Two-electron density-matrix bounds for acrylamide (C₃H₅NO), (10e, 10o)

The model geometry is planar Cs, with these bond lengths in Å: C1–C2 1.32; C2–C3 1.49; C3–N 1.36; C3–O 1.21; C1–H1 1.08; C1–H2 1.08; C2–H3 1.08; N–H4 1.01; N–H5 1.00. Angles: C3–C2–C1 121°, N–C3–C2 114°, O–C3–C2 124°, H3–C2–C1 122°, H1–C1–C2 120°, H2–C1–C2 123°, H4–N–C3 119°, H5–N–C3 123°. Dihedrals: N–C3–C2–C1 180°, C3–C2–C1–H1 0°, H4–N–C3–C2 180°. H is the Coulomb Hamiltonian of 10 electrons in the 10 natural orbitals of a ¹A′ CASSCF/def2-SVP solution, with 14 inner orbitals (13 a′, 1 a″) kept full. This finite model is defined by its integrals in double precision, and its lower bounds say nothing about the continuum.

Orbitals (Cs labels; main atomic weights):
1 (a′): σ(N–H); N 2p 33%, N 2s 28%, H5 1s 22%
2 (a′): σ(C2–H3); H3 1s 32%, C2 2p 30%, N 2p 17%
3 (a′): σ(C–H, N–H); N 2p 44%, H4 1s 15%, H3 1s 13%
4 (a″): π(C3–O); O 2p 64%, C3 2p 24%
5 (a″): π(C1–C2); C2 2p 47%, C1 2p 45%
6 (a″): π*(C1–C2); C1 2p 49%, C2 2p 35%
7 (a″): π*(C–C, C–N, C–O); C3 2p 50%, O 2p 21%
8 (a′): σ*(C2–H3); H3 1s 41%, C2 2p 21%, C2 2s 14%
9 (a′): σ*(N–H4); H4 1s 53%, N 2p 26%
10 (a′): σ*(N–H5); H5 1s 50%, N 2p 20%

The determinant Φ with occupations |2222200000⟩ lies at −245.6361 hartree. E is H's lowest singlet eigenvalue, in millihartree (mEh) from there, and −E will be called the correlation energy. How closely does each positivity condition bound E, and what does it forbid?

Energy bounds are rounded outwards (lower ones down, upper ones up). The gaps and percentages that follow come from the printed numbers, and are rounded down where marked ≥.

⟨H⟩ is linear in the one- and two-electron density matrices (the moments), so its minimum under conditions that every state obeys is a lower bound, here certified in interval arithmetic. The minimizing moments are called the optimum. With annihilators a, occupations n = a†a and their total N, ⟨B†B⟩ ≥ 0 for any linear combination B of monomials aa (D), a†a† (Q) or a†a (G). For aaa (T1) or a†aa (T2), the three-electron terms cancel in ⟨B†B + BB†⟩ ≥ 0. The moments are spin-invariant, and obey the sum rules ⟨X(N − 10)⟩ = ⟨XS_z⟩ = 0 for X = 1 or a†a. So the 10 electrons form 15 singlet and 30 triplet pairs, as do the 10 holes. The 1,358 distinct moments fill blocks of these sizes.
operators | A′ | A″
D, Q, spin 0 | 31 | 24
D, Q, spin 1 | 21 | 24
G, spin 0 | 52 | 48
G, spin 1 | 52 | 48
T1, spin 1/2 | 166 | 164
T1, spin 3/2 | 56 | 64
T2, spin 1/2 | 504 | 496
T2, spin 3/2 | 222 | 228

H couples Φ by V = 115 mEh to a function with occupations |2222020000⟩ that lies Δ = 596 above it, so those two alone reach about Δ/2 − √(V² + Δ²/4) = −21. Full CI (9,772 ¹A′ functions) gives a state Ψ with the leading weights |2222200000⟩ 0.909, |2222020000⟩ 0.032, |2220202000⟩ 0.012, |2220211000⟩ 0.0063, |2221111000⟩ 0.0038, |2222011000⟩ 0.0032 and occupations 1.984, 1.982, 1.980, 1.950, 1.916, 0.088, 0.046, 0.018, 0.018, 0.017. Ψ proves E ≤ −113.3920 and is numerically exact, so a lower bound's gap to that is its own slack. Among cheaper upper bounds, CISD (183 functions) gives −106.1, CISDT (1,035 functions) gives −106.3 and CISDTQ (3,333 functions) gives −113.201.

In the ladder, Pauli caps each spin orbital at one electron. An eigenvalue is the least value of a condition's mean square over B with coefficients of norm 1, and the last column has those below −10⁻⁵ of the next two conditions, at each optimum.
conditions | E ≥ | gap | gap over −E | seconds | eigenvalues
D | −8324 | 8210.608 | 7241% | 1.0 | Q −4.0, G −20
D+Pauli | −5318 | 5204.608 | 4590% | 1.1 | Q −1.0, G −6.8
DQ | −1645 | 1531.608 | 1351% | 1.1 | G −4.0, T1 −0.50
DG | −120.60 | 7.208 | 6.4% | 1.8 | Q −0.022, T1 −0.021
DQG | −118.24 | 4.848 | 4.3% | 2.0 | T1 −0.0077, T2 −0.016
DQG+T1 | −114.333 | 0.941 | 0.83% | 4.8 | T2 −0.0049
DQG+T2 | −113.4625 | 0.0705 | 0.062% | 39 | –
DQG+T1+T2 | −113.4620 | 0.0700 | 0.062% | 40 | –

D alone lets orbital 1 [σ(N–H)] hold 4.18 electrons, and Pauli closes 37% of the D gap.

The D+Pauli optimum violates Q, for example on orbital 1 [σ(N–H)]. For B = a†₁↑a†₁↓, B†B = (1−n₁↑)(1−n₁↓) = 1 − n₁↑ − n₁↓ + n₁↑n₁↓ has the mean 0.004 in Ψ, but −0.904 in that optimum. In all, Q closes 71% of the D+Pauli gap. Imposing this inequality alone gives E ≥ −5028, or 7.9% of the gain from Q.

The DQ optimum violates G, for example on orbitals 1 [σ(N–H)] and 5 [π(C1–C2)]. For B = a†₁↑a₅↑, B†B = (1−n₁↑)n₅↑ = n₅↑ − n₁↑n₅↑ has the mean 0.008 in Ψ, but −0.924 in that optimum. In all, G closes 99.7% of the DQ gap. Imposing this inequality alone gains next to nothing. All of G on these 2 orbitals gains next to nothing.

The DG optimum violates Q, for example on orbitals 1 [σ(N–H)], 4 [π(C3–O)], 6 [π*(C1–C2)] and 7 [π*(C–C, C–N, C–O)]. Take B₁ = a†₄↑a†₆↓, B₂ = a†₄↑a†₇↓ and B₃ = a†₁↑a†₁↓.
rounded mean of | Ψ | DG
B₁†B₁ = (1−n₄↑)(1−n₆↓) = 1 − n₄↑ − n₆↓ + n₄↑n₆↓ | 0.0181 | 0.0168
B₂†B₂ = (1−n₄↑)(1−n₇↓) = 1 − n₄↑ − n₇↓ + n₄↑n₇↓ | 0.0060 | 0.0036
B₃†B₃ = (1−n₁↑)(1−n₁↓) = 1 − n₁↑ − n₁↓ + n₁↑n₁↓ | 0.0041 | 0.0034
B₁†B₂ = −(1 − n₄↑)a†₇↓a₆↓ | −0.0083 | −0.0071
B₁†B₃ = a₆↓a₄↑a†₁↑a†₁↓ = a†₁↑a†₁↓a₆↓a₄↑ | 0.0000 | −0.0061
B₂†B₃ = a₇↓a₄↑a†₁↑a†₁↓ = a†₁↑a†₁↓a₇↓a₄↑ | 0.0000 | −0.0036
For B = B₁ + B₂ + B₃, the last column gives ⟨B†B⟩ = 0.0168 + 0.0036 + 0.0034 − 2×0.0071 − 2×0.0061 − 2×0.0036 = −0.0098, against 0.0116 in Ψ. In all, Q closes 33% of the DG gap. Imposing this 3×3 block alone gives E ≥ −120.57, or 1.3% of the gain from Q. All of Q on these 4 orbitals gives E ≥ −120.52, or 3.4% of that gain.

The DQG optimum violates T1, for example on orbitals 3 [σ(C–H, N–H)], 5 [π(C1–C2)], 6 [π*(C1–C2)] and 7 [π*(C–C, C–N, C–O)]. Take B₁ = a₇↑a₅↑a₃↓ and B₂ = a₆↑a₅↑a₃↓ (braces are anticommutators).
rounded mean of | Ψ | DQG
{B₁†, B₁} = n₃↓n₅↑n₇↑ + (1−n₃↓)(1−n₅↑)(1−n₇↑) = 1 − n₃↓ − n₅↑ − n₇↑ + n₃↓n₅↑ + n₃↓n₇↑ + n₅↑n₇↑ | 0.0177 | 0.0131
{B₂†, B₂} = n₃↓n₅↑n₆↑ + (1−n₃↓)(1−n₅↑)(1−n₆↑) | 0.0069 | 0.0070
{B₁†, B₂} = [n₃↓n₅↑ − (1−n₃↓)(1−n₅↑)]a†₇↑a₆↑ = −(1 − n₃↓ − n₅↑)a†₇↑a₆↑ | 0.0089 | 0.0110
In the last column the cross term's size exceeds the Cauchy–Schwarz limit √(0.0131×0.0070) = 0.0096. For B = B₁ − B₂, ⟨B†B + BB†⟩ = 0.0131 + 0.0070 − 2×0.0110 = −0.0019, against 0.0068 in Ψ. In all, T1 closes 81% of the DQG gap. Imposing this 2×2 block alone gains next to nothing. All of T1 on these 4 orbitals gives E ≥ −118.11, or 3.3% of the gain from T1.

The DQG optimum violates T2, for example on orbitals 3 [σ(C–H, N–H)], 6 [π*(C1–C2)] and 7 [π*(C–C, C–N, C–O)]. Take B₁ = a†₇↓a₆↑a₃↑, B₂ = a†₆↓a₇↑a₃↑ and B₃ = a†₇↓a₇↑a₃↑.
rounded mean of | Ψ | DQG
{B₁†, B₁} = n₃↑n₆↑(1−n₇↓) + (1−n₃↑)(1−n₆↑)n₇↓ = n₇↓ + n₃↑n₆↑ − n₃↑n₇↓ − n₆↑n₇↓ | 0.0360 | 0.0391
{B₂†, B₂} = n₃↑(1−n₆↓)n₇↑ + (1−n₃↑)n₆↓(1−n₇↑) | 0.0159 | 0.0117
{B₃†, B₃} = n₃↑n₇↑(1−n₇↓) + (1−n₃↑)(1−n₇↑)n₇↓ | 0.0073 | 0.0057
{B₁†, B₂} = −[n₃↑ + (1−n₃↑)]a†₆↑a†₆↓a₇↓a₇↑ = −a†₆↑a†₆↓a₇↓a₇↑ | −0.0078 | −0.0108
{B₁†, B₃} = [n₃↑(1−n₇↓) − (1−n₃↑)n₇↓]a†₆↑a₇↑ = (n₃↑ − n₇↓)a†₆↑a₇↑ | −0.0069 | −0.0029
{B₂†, B₃} = −[n₃↑n₇↑ − (1−n₃↑)(1−n₇↑)]a†₇↓a₆↓ = (1 − n₃↑ − n₇↑)a†₇↓a₆↓ | −0.0070 | −0.0085
For B = B₁ + 2B₂ + 2B₃, the last column gives ⟨B†B + BB†⟩ = 0.0391 + 4×0.0117 + 4×0.0057 − 4×0.0108 − 4×0.0029 − 8×0.0085 = −0.0141, against 0.0140 in Ψ. In all, T2 closes 99% of the DQG gap. Imposing this 3×3 block alone gains next to nothing. All of T2 on these 3 orbitals gains next to nothing.

T2 closes 93% of the DQG+T1 gap. Its eigenvalue −0.0049 at that optimum belongs to B = 0.43 n₄↓a₄↑ − 0.39 n₇↑a₄↑ − 0.38 n₇↓a₄↑ − 0.23 a†₆↑a₇↑a₄↑ − 0.22 a†₆↓a₇↓a₄↑ + …

The optima's moments, here and above, are uncertified. In this selection, n with no arrow counts both spins, and S is an orbital's spin.
rounded mean of | Ψ | DQG+T1+T2 | DQG+T1 | DQG | DQ
n₁ | 1.984 | 1.984 | 1.984 | 1.983 | 1.000
n₂ | 1.982 | 1.982 | 1.982 | 1.981 | 1.000
n₃ | 1.980 | 1.980 | 1.979 | 1.980 | 1.000
n₄ | 1.950 | 1.950 | 1.950 | 1.949 | 1.000
n₅ | 1.916 | 1.916 | 1.915 | 1.911 | 1.000
n₆ | 0.088 | 0.088 | 0.090 | 0.092 | 1.000
n₇ | 0.046 | 0.046 | 0.046 | 0.048 | 1.000
n₈ | 0.018 | 0.018 | 0.019 | 0.020 | 1.000
n₉ | 0.018 | 0.018 | 0.018 | 0.019 | 1.000
n₁₀ | 0.017 | 0.017 | 0.017 | 0.018 | 1.000
a†₆↑a†₆↓a₅↓a₅↑ | −0.178 | −0.178 | −0.179 | −0.187 | 0.000
a†₇↑a†₇↓a₄↓a₄↑ | −0.113 | −0.113 | −0.114 | −0.120 | 0.000
a†₈↑a†₈↓a₂↓a₂↑ | −0.052 | −0.052 | −0.052 | −0.055 | 0.156
S₆·S₇ | −0.010 | −0.010 | −0.009 | −0.008 | 0.000
S₄·S₅ | −0.005 | −0.005 | −0.004 | −0.004 | 0.000

So −113.4620 ≤ E ≤ −113.3920. CISD provably holds at least 106.1/118.24 ≥ 89.7% of the correlation energy by DQG, and 106.1/113.4620 ≥ 93.5% by DQG+T1+T2.